The one-dimensional soft-Coulomb model of [Be–H–H]²⁺

Four electrons on a continuous line repel by w(r) = 1/√(r² + 0.5625), in atomic units. Fixed nuclei of charges 4, 1 and 1 at x = −4, 0 and 4 attract each with v(x) = −4/√((x + 4)² + 0.5625) − 1/√(x² + 0.5625) − 1/√((x − 4)² + 0.5625). E is the lowest singlet, and E′ the lowest triplet. Nuclear repulsion is not included.

Bounds, including those on v and orbital energies, are rounded outwards (lower ones down, upper ones up). Gaps come from the printed numbers.

Cutting the line at ±13 with Neumann conditions can only lower E, and v ≥ −0.579 outside. With one, two, three or four electrons out there, their repulsion dropped and the rest bounded as below, the energy is at least −9.659 − 0.579 = −10.238, −8.018 − 2 × 0.579 = −9.176, −4.529 − 3 × 0.579 = −6.266 or −4 × 0.579 = −2.316. So a lower bound for |x| < 13 holds on the whole line, up to −10.238.

At the nuclei, v(−4) = −16/3 − 1/√16.5625 − 1/√64.5625 = −5.704, v(0) = −4/√16.5625 − 4/3 − 1/√16.5625 = −2.562 and v(4) = −4/√64.5625 − 1/√16.5625 − 4/3 = −2.077. Inside the cuts, orbitals 1 to 6 have energies of at least −4.529, −2.825, −2.197, −1.864, −1.635, −1.396. Dropping w gives E ≥ −2 × 4.529 − 2 × 2.825 = −14.708.

A preliminary trial state gives E ≤ −10.78. Bazley's inequality w ≥ P[P(w + c)⁻¹P]⁻¹P − c holds for any projection P and shift c > 0. If P keeps the orbital products with energy under the cutoff −10.78 + 6c, all others stay at or above −10.78, and a finite matrix gives the bound. Projected singly, the pairs in the orbitals (1,1,2,2), even or odd under exchange, would trade means for harmonic means:
pair | number | ⟨w⟩ | 1/⟨1/(w + 0.2)⟩ − 0.2
(1,1) even | 1 | 1.056 | 1.000
(1,2) odd | 3 | 0.811 − 0.118 ≈ 0.693 | 0.638
(1,2) even | 1 | 0.811 + 0.118 ≈ 0.929 | 0.835
(2,2) even | 1 | 0.767 | 0.638
First order is about −14.708 + 1.056 + 3 × 0.693 + 0.929 + 0.767 ≈ −9.877. The cutoff −9.58 keeps 222 singlets and gives −10.833. The best trial state's main configurations in the first eight orbitals have these uncertified weights.
orbitals | energy | in that matrix's lowest state | in the best trial state
(1,1,2,5) | −2 × 4.529 − 2.825 − 1.635 = −13.518 | 0.2757 | 0.2680
(1,1,3,5) | −2 × 4.529 − 2.197 − 1.635 = −12.890 | 0.2518 | 0.2526
(1,1,2,3) | −2 × 4.529 − 2.825 − 2.197 = −14.080 | 0.1713 | 0.1714
(1,1,2,4) | −2 × 4.529 − 2.825 − 1.864 = −13.747 | 0.1267 | 0.1258
(1,1,3,4) | −2 × 4.529 − 2.197 − 1.864 = −13.119 | 0.0504 | 0.0525
(1,1,3,6) | −2 × 4.529 − 2.197 − 1.396 = −12.651 | 0.0293 | 0.0296
(1,1,4,5) | −2 × 4.529 − 1.864 − 1.635 = −12.557 | 0.0222 | 0.0224
all others | – | 0.0726 | 0.0777

Rayleigh–Ritz with walls at ±13 gives upper bounds, and gaps are relative to w's effect, 3.90.
c | cutoff | Neumann states | lower | upper | gap | time
0.2 | −9.58 | 222 | −10.833 | −10.800 | 0.85% | 0.31 s
0.5 | −7.78 | 794 | −10.816 | −10.804 | 0.31% | 0.96 s
So −10.816 ≤ E ≤ −10.804. Removing electrons in turn (the least spin is lowest, by Lieb–Mattis) leaves [Be–H–H]³⁺ in [−9.6547, −9.6510], costing 1.1493 to 1.1650, then [Be–H–H]⁴⁺ in [−8.01783, −8.01778], costing 1.63317 to 1.63692, then [Be–H–H]⁵⁺ in [−4.52831, −4.52830], costing 3.48947 to 3.48953.

The same method encloses the other state.
state | bound without w (inside the cuts) | main orbitals and weight | lower | upper | minus E
lowest triplet | −14.080 | (1,1,3,5), 36% | −10.803 | −10.792 | [0.001, 0.024]

Moving the three nuclei gives:
spacings | nuclear repulsion | that plus E | E′ − E (≥ 0 by Lieb–Mattis)
3, 3 | 5w(3) + 4w(6) = 2.2784 | [−9.1777, −9.1679] | [0.0363, 0.0672]
3.5, 3.5 | 5w(3.5) + 4w(7) = 1.9650 | [−9.139, −9.118] | [0.005, 0.047]
4, 4 | 5w(4) + 4w(8) = 1.7264 | [−9.090, −9.077] | [0.001, 0.024]
4.5, 4.5 | 5w(4.5) + 4w(9) = 1.5389 | [−9.066, −9.044] | [0, 0.028]
5.5, 5.5 | 5w(5.5) + 4w(11) = 1.2635 | [−9.037, −9.014] | [0, 0.026]
The total rises at each step outwards.